A strict-correlation bound on the ground state of two electrons hopping on 8 sites of a simple cubic lattice

A finite lattice model has two spin-polarized electrons, at most one per site. The sites are A (0,0,0), B (0,1,0), C (0,2,0), D (0,0,1), E (1,0,1), F (0,1,1), G (1,1,1), H (0,2,1). The Coulomb pair energy 60/r is rounded to w = 60, 42, 35, 30, 27, 24 at squared distances r² = 1, 2, 3, 4, 5, 6. A trap 12r² around F gives the rounded site energies v = A 24, B 12, C 24, D 12, E 24, F 0, G 12, H 12. With n_i counting the particles on site i, the Hamiltonian is Ĥ = T + Σ v_i n_i + W, where W is the total repulsion and T hops with amplitude −t = −15 along the bonds AB, AD, BC, BF, CH, DE, DF, EG, FG, FH. E₀ is its lowest eigenvalue.

Bounds are rounded outwards (lower ones down, upper ones up). Gaps come from the printed numbers.

The pair energies are
   B  C  D  E  F  G  H
A 60 30 60 42 42 35 27
B    60 42 35 60 42 42
C       27 24 42 35 60
D          60 60 42 30
E             42 60 27
F                60 60
G                   42

Upper bounds. Without hopping, the best configuration (list of occupied sites) is DH, with repulsion 30 and site energy 24, so E₀ ≤ 54. A trial vector from diagonalizing 28 states gives E₀ ≤ 6.20, with ⟨n⟩ = A 0.07, B 0.19, C 0.31, D 0.39, E 0.27, F 0.26, G 0.15, H 0.36. Gaps are relative to the 47.80 that hopping gains.

Lower bounds. For any potential u, Ĥ = (T + Σ (v_i + u_i) n_i) + (W − Σ u_i n_i). The first part describes free fermions, and is at least the sum of its lowest filled levels, which are rounded down here. The second is classical, and is at least its minimum over the 28 configurations.
1. Take u = 0. The filled levels sum to −30.43 − 4.05 = −34.48. The classical minimum is 24, at CE. So E₀ ≥ −10.48 (gap 35%).
2. Take u = −v, which leaves bare hopping. The filled levels sum to −40.15 − 21.22 = −61.37. The classical minimum is 30 + 24 = 54, at DH. So E₀ ≥ −7.37 (gap 28%).
3. Take the mean field of the trial occupations, Σ_{j≠i} w_ij ⟨n_j⟩, rounded and shifted: u = (13, 18, 0, 1, 2, 25, 17, 1). The filled levels sum to −17.18 − 0.55 = −17.73. The classical minimum is 42 − 38 = 4, at AF. So E₀ ≥ −13.73 (gap 42%).
4. Maximize over u, which is Kohn–Sham theory with the strictly correlated functional, and round: u = (0, 11, 0, 3, 0, 18, 7, 3). The filled levels sum to −20.93 − 0.87 = −21.80. The classical minimum is 42 − 18 = 24, at AF (tied with 9 others). So E₀ ≥ 2.20 (gap 8.4%).

Before u is rounded, mixtures of the free ground states and of the classical minima share one density, A 0.08, B 0.20, C 0.27, D 0.38, E 0.24, F 0.30, G 0.16, H 0.36 (uncertified; rounding makes them total 1.99). The determinant of the filled levels is itself a trial state, with energy at most 7.0. The gap of 4.00 has two sources: the trial vector lies 0.66 above step 4's sum of levels and 3.34 above its classical minimum. Eight of the vector's likeliest configurations are
configuration | repulsion W | Σu | W − Σu above its minimum | probability
DH | 30 | 6 | 0 | 0.151
CD | 27 | 3 | 0 | 0.115
EH | 27 | 3 | 0 | 0.084
BD | 42 | 14 | 4 | 0.068
CF | 42 | 18 | 0 | 0.062
EF | 42 | 18 | 0 | 0.061
CE | 24 | 0 | 0 | 0.059
BE | 35 | 11 | 0 | 0.055

Changing the hopping, with u optimized anew and each gap relative to that hopping's gain:
t | E₀ ≥, with u = 0 | E₀ ≥, best u | E₀ ≤ | gap
1 | 35.5 | 53.193 | 53.557 | 82%
3 | 32.0 | 48.01 | 50.14 | 55%
10 | 8.8 | 22.13 | 25.92 | 13%
15 | −10.5 | 2.20 | 6.20 | 8.4%
30 | −70.6 | −58.65 | −54.38 | 3.9%
100 | −356.0 | −344.66 | −340.10 | 1.2%